Ground-state bootstrap of a Fermi–Pasta–Ulam–Tsingou chain with fixed ends

On the whole of ℝ², with ħ = 1, H = ½(p_x² + p_y²) + V and
  V = −0.5[x² + (y − x)² + y²] + [x³ + (y − x)³ − y³] + 0.5[x⁴ + (y − x)⁴ + y⁴] + (x² + y²).
Bound the ground energy E₀ on both sides.

Bounds, including derived ones, are rounded outwards (lower ones down, upper ones up). Widths, growth factors and percentages come from the printed numbers, and keep two significant digits.

Expanded, V = x⁴ − 2x³y + 3x²y² − 2xy³ + y⁴ + 3x²y − 3xy² + xy. The ground state is invariant under (x, y) → (−y, −x). The partial derivatives of V are
  V_x = 4x³ − 6x²y + 6xy² − 2y³ + 6xy − 3y² + y
  V_y = −2x³ + 6x²y − 6xy² + 4y³ + 3x² − 6xy + x
Stationarity, ⟨[H, O]⟩ = 0, gives
  O = xp_x: ⟨p_x²⟩ = 4⟨x⁴⟩ − 6⟨x³y⟩ + 6⟨x²y²⟩ − 2⟨xy³⟩ + 6⟨x²y⟩ − 3⟨xy²⟩ + ⟨xy⟩
  O = p_x: 4⟨x³⟩ − 6⟨x²y⟩ + 6⟨xy²⟩ − 2⟨y³⟩ + 6⟨xy⟩ − 3⟨y²⟩ + ⟨y⟩ = 0
So E₀ = ⟨ε⟩, with ε = 3x⁴ − 6x³y + 9x²y² − 6xy³ + 3y⁴ + 7.5x²y − 7.5xy² + 2xy.

Every state has ⟨O†O⟩ ≥ 0, and the ground state also has ⟨O†[H, O]⟩ ≥ 0, as O cannot lower its energy. For O = ∂_x + W, with a polynomial W, these are ⟨P⟩ ≥ 0 and ⟨N⟩ ≥ 0, where
  P = xV_x + W² − W_x, N = ½V_xx − 2WV_x + 0.5|∇W|², and likewise in the other variables.

From below:
  O = ∂_x − 0.2 + 1.4x + 0.5x² + 0.6xy − 0.3y²: P₁ = 4.25x⁴ − 5.4x³y + 6.06x²y² − 2.36xy³ + 0.09y⁴ + 1.4x³ + 7.68x²y − 3.84xy² + 1.76x² + 0.76xy + 0.12y² − 1.56x − 0.6y − 1.36
  O = ∂_y + 0.2 + 1.4y + 0.3x² − 0.6xy − 0.5y²: P₂ = 0.09x⁴ − 2.36x³y + 6.06x²y² − 5.4xy³ + 4.25y⁴ + 3.84x²y − 7.68xy² − 1.4y³ + 0.12x² + 0.76xy + 1.76y² + 0.6x + 1.56y − 1.36
  ε − 0.5P₁ − 0.5P₂ = 0.83x⁴ − 2.12x³y + 2.94x²y² − 2.12xy³ + 0.83y⁴ − 0.7x³ + 1.74x²y − 1.74xy² + 0.7y³ − 0.94x² + 1.24xy − 0.94y² + 0.48x − 0.48y + 1.36
This equals 0.88 + vᵀGv, where the positive pivots of G's Gaussian elimination show that it is a sum of squares:
  v = (y², xy, x², y, x, 1), G = [0.83, −1.06, 0.69, 0.35, −0.35, −0.58; −1.06, 1.56, −1.06, −0.52, 0.52, 0.79; 0.69, −1.06, 0.83, 0.35, −0.35, −0.58; 0.35, −0.52, 0.35, 0.22, −0.17, −0.24; −0.35, 0.52, −0.35, −0.17, 0.22, 0.24; −0.58, 0.79, −0.58, −0.24, 0.24, 0.48], pivots ≈ 0.83, 0.21, 0.10, 0.046, 0.046, 0.015
Hence E₀ ≥ 0.88.

From above:
  O = ∂_x + 3.4x + 0.2y: N₃ = −27.2x⁴ + 39.2x³y − 38.4x²y² + 11.2xy³ + 0.8y⁴ − 40.8x²y + 18xy² + 1.2y³ + 6x² − 12.8xy + 2.6y² + 3y + 5.8
  O = ∂_y + 0.2x + 3.4y: N₄ = 0.8x⁴ + 11.2x³y − 38.4x²y² + 39.2xy³ − 27.2y⁴ − 1.2x³ − 18x²y + 40.8xy² + 2.6x² − 12.8xy + 6y² − 3x + 5.8
  −ε − 0.13N₃ − 0.13N₄ − 0.06V_x + 0.06V_y = 0.432x⁴ − 0.552x³y + 0.984x²y² − 0.552xy³ + 0.432y⁴ − 0.204x³ + 0.864x²y − 0.864xy² + 0.204y³ − 0.938x² + 0.608xy − 0.938y² + 0.45x − 0.45y − 1.508
This equals −2.4 + vᵀGv:
  v = (y², xy, x², y, x, 1), G = [0.432, −0.276, 0.285, 0.102, −0.208, −0.553; −0.276, 0.414, −0.276, −0.224, 0.224, 0.392; 0.285, −0.276, 0.432, 0.208, −0.102, −0.553; 0.102, −0.224, 0.208, 0.168, −0.088, −0.225; −0.208, 0.224, −0.102, −0.088, 0.168, 0.225; −0.553, 0.392, −0.553, −0.225, 0.225, 0.892], pivots ≈ 0.43, 0.24, 0.21, 0.0084, 0.0056, 0.032
Hence E₀ ≤ 2.4.

Give weight 1 to x and y and weight 2 to each momentum. Both conditions, for all O up to a total weight, and stationarity, for products of two such O, form a semidefinite program in the moments. Its least and greatest ⟨H⟩ bound E₀, and its duals are checked exactly. The width between the bounds is relative to the zero-point energy, E₀ − min V ≈ 1.87.

constraints | free moments | lower | upper | width | seconds
⟨V⟩ with position moments only | 8 | −0.4900 | none | — | 0.02
weight 2, without ⟨O†[H, O]⟩ ≥ 0 | 7 | 0.97 | none | — | 0.03
weight 2 (8 operators) | 9 | 0.97 | 2.14 | 0.63 | 0.05
weight 3 (16 operators) | 19 | 1.3735 | 1.483 | 0.059 | 0.09
weight 4 (30 operators) | 29 | 1.383017 | 1.3854 | 0.0013 | 0.2
weight 5 (50 operators) | 47 | 1.38307958 | 1.3830860 | 3.4×10⁻⁶ | 0.8
weight 6 (80 operators) | 64 | 1.38307981 | 1.38307987 | 3.2×10⁻⁸ | 3

Trial states give E₀ ≤ 1.437 (Hartree product) and E₀ ≤ 1.38307982 (44 oscillator states a variable). The bootstrap's upper bound passes the first at weight 4.

With constraints left out at weight 4, each bound's distance from the opposite end of the best interval, [1.38307981, 1.38307982], grows by the factor in brackets:

restriction | lower | upper
momenta appear in no product | 1.361 (×350) | 2.09 (×300)
no product of two momenta | 1.38243 (×10) | 1.3863 (×1.4)
no O above weight 2 mixes variables | 1.356 (×430) | 1.50 (×50)
⟨O†O⟩ only without momenta | 1.22 (×2600) | 1.62 (×100)
⟨O†O⟩ only to weight 3 | 1.3765 (×100) | 1.426 (×18)

The same constraints bound other means. The further columns are uncertified.

mean of | certified at weight 4 | a loose optimum at weight 2, without ⟨O†[H, O]⟩ ≥ 0 | Hartree product state
x | [0.1149, 0.1166] | 0.14 | 0.15
x² | [0.2929, 0.2944] | 0.39 | 0.28
xy | [0.0107, 0.0122] | −0.052 | −0.024
x⁴ | [0.2348, 0.2363] | 0.27 | 0.21
p_x² | [0.9629, 0.9643] | 0.76 | 1.01

The covariance of x and y is in [0.0239, 0.0258], so they are correlated. The variance of x is at least 0.279, so the dipole sum rule makes its polarizability at least 4 × 0.279² ≥ 0.311. A Gaussian with variances 0.25 and 0.25, centred at (0.13, −0.13), gives E₀ ≤ 1.4668, above the best upper bound by 4.5% of the zero-point energy.